Energy bounds for the spin-½ XX–Heisenberg chain with correlated random bonds

An infinite chain has spins Sₙ of length ½ (ħ = 1). A bond of type A adds SˣₙSˣₙ₊₁ + SʸₙSʸₙ₊₁ to H, and one of type B adds 0.5 Sₙ·Sₙ₊₁. The letters form a Markov chain: A follows A with probability 1/2, and follows B with probability 1. Bound the ground-state energy per site, e.

Bounds are rounded outwards (lower ones down, upper ones up). Gaps and percentages come from the printed numbers.

A and B have frequencies 2/3 and 1/3. Share each term equally among the windows of three spins that hold it. H is the sum of the windows' operators, so e is at least the mean of their lowest levels.

bonds | frequency | operator | lowest level
AA | 1/3 | 0.5 (Sˣ₁Sˣ₂ + Sʸ₁Sʸ₂) + 0.5 (Sˣ₂Sˣ₃ + Sʸ₂Sʸ₃) | −√2/4 ≈ −0.3536
AB | 1/3 | 0.5 (Sˣ₁Sˣ₂ + Sʸ₁Sʸ₂) + 0.25 S₂·S₃ | −0.3004
BA | 1/3 | 0.25 S₁·S₂ + 0.5 (Sˣ₂Sˣ₃ + Sʸ₂Sʸ₃) | −0.3004

So e ≥ −0.3182.

On five spins equal shares give −0.3075. Shares may depend on the word, if they still add up along the chain. These optimized and rounded ones do better:

bonds | frequency | operator | lowest level
AAAA | 1/12 | 0.15 (Sˣ₁Sˣ₂ + Sʸ₁Sʸ₂) + 0.35 (Sˣ₂Sˣ₃ + Sʸ₂Sʸ₃) + 0.35 (Sˣ₃Sˣ₄ + Sʸ₃Sʸ₄) + 0.15 (Sˣ₄Sˣ₅ + Sʸ₄Sʸ₅) | −(3 + √107)/40 ≈ −0.3336
AAAB | 1/12 | 0.15 (Sˣ₁Sˣ₂ + Sʸ₁Sʸ₂) + 0.35 (Sˣ₂Sˣ₃ + Sʸ₂Sʸ₃) + 0.4 (Sˣ₃Sˣ₄ + Sʸ₃Sʸ₄) + 0.1 S₄·S₅ | −0.3459
AABA | 1/6 | 0.15 (Sˣ₁Sˣ₂ + Sʸ₁Sʸ₂) + 0.3 (Sˣ₂Sˣ₃ + Sʸ₂Sʸ₃) + 0.15 S₃·S₄ + 0.15 (Sˣ₄Sˣ₅ + Sʸ₄Sʸ₅) | −0.2693
ABAA | 1/6 | 0.15 (Sˣ₁Sˣ₂ + Sʸ₁Sʸ₂) + 0.15 S₂·S₃ + 0.3 (Sˣ₃Sˣ₄ + Sʸ₃Sʸ₄) + 0.15 (Sˣ₄Sˣ₅ + Sʸ₄Sʸ₅) | −0.2693
ABAB | 1/6 | 0.15 (Sˣ₁Sˣ₂ + Sʸ₁Sʸ₂) + 0.15 S₂·S₃ + 0.35 (Sˣ₃Sˣ₄ + Sʸ₃Sʸ₄) + 0.1 S₄·S₅ | −0.2836
BAAA | 1/12 | 0.1 S₁·S₂ + 0.4 (Sˣ₂Sˣ₃ + Sʸ₂Sʸ₃) + 0.35 (Sˣ₃Sˣ₄ + Sʸ₃Sʸ₄) + 0.15 (Sˣ₄Sˣ₅ + Sʸ₄Sʸ₅) | −0.3459
BAAB | 1/12 | 0.1 S₁·S₂ + 0.4 (Sˣ₂Sˣ₃ + Sʸ₂Sʸ₃) + 0.4 (Sˣ₃Sˣ₄ + Sʸ₃Sʸ₄) + 0.1 S₄·S₅ | −0.3578
BABA | 1/6 | 0.1 S₁·S₂ + 0.35 (Sˣ₂Sˣ₃ + Sʸ₂Sʸ₃) + 0.15 S₃·S₄ + 0.15 (Sˣ₄Sˣ₅ + Sʸ₄Sʸ₅) | −0.2836

So e ≥ −0.2996.

From above, cut the chain into blocks in symmetrized ground states, so that cut bonds average to zero. For example, open blocks have ground energies −0.500 for A, −0.375 for B, −1.118 for AAA, −0.995 for AAB, −1.046 for ABA and −0.873 for BAB. Cuts chosen from left to right, each after seeing the bonds of the longest allowed block and the next bond, give e ≤ −0.229 for blocks of up to 2 spins, −0.257 for 4, −0.268 for 6, −0.274 for 8 and −0.277 for 10.

In the optimized lower bounds below, each window may pass to the next any operator on their common spins, which can beat the shares printed above. A gap is the distance to −0.277, as a fraction of |e| ≈ 0.277.

spins | words | equal shares | gap | optimized | gap | time
3 | 3 | −0.3182 | 15% | −0.3182 | 15% | 0.08 s
4 | 5 | −0.338 | 22% | −0.318 | 15% | 0.2 s
5 | 8 | −0.3075 | 11% | −0.2992 | 8.0% | 0.6 s
6 | 13 | −0.316 | 14% | −0.299 | 7.9% | 3 s

Hence −0.299 ≤ e ≤ −0.277. The lower bound comes from the optimized windows of six spins in this table, by a separate certificate that is not printed. As an uncertified estimate, a matrix-product state on a typical sample of 1500 bonds has −0.286 per site, which suggests that roughly 41% of this gap is the upper bound's.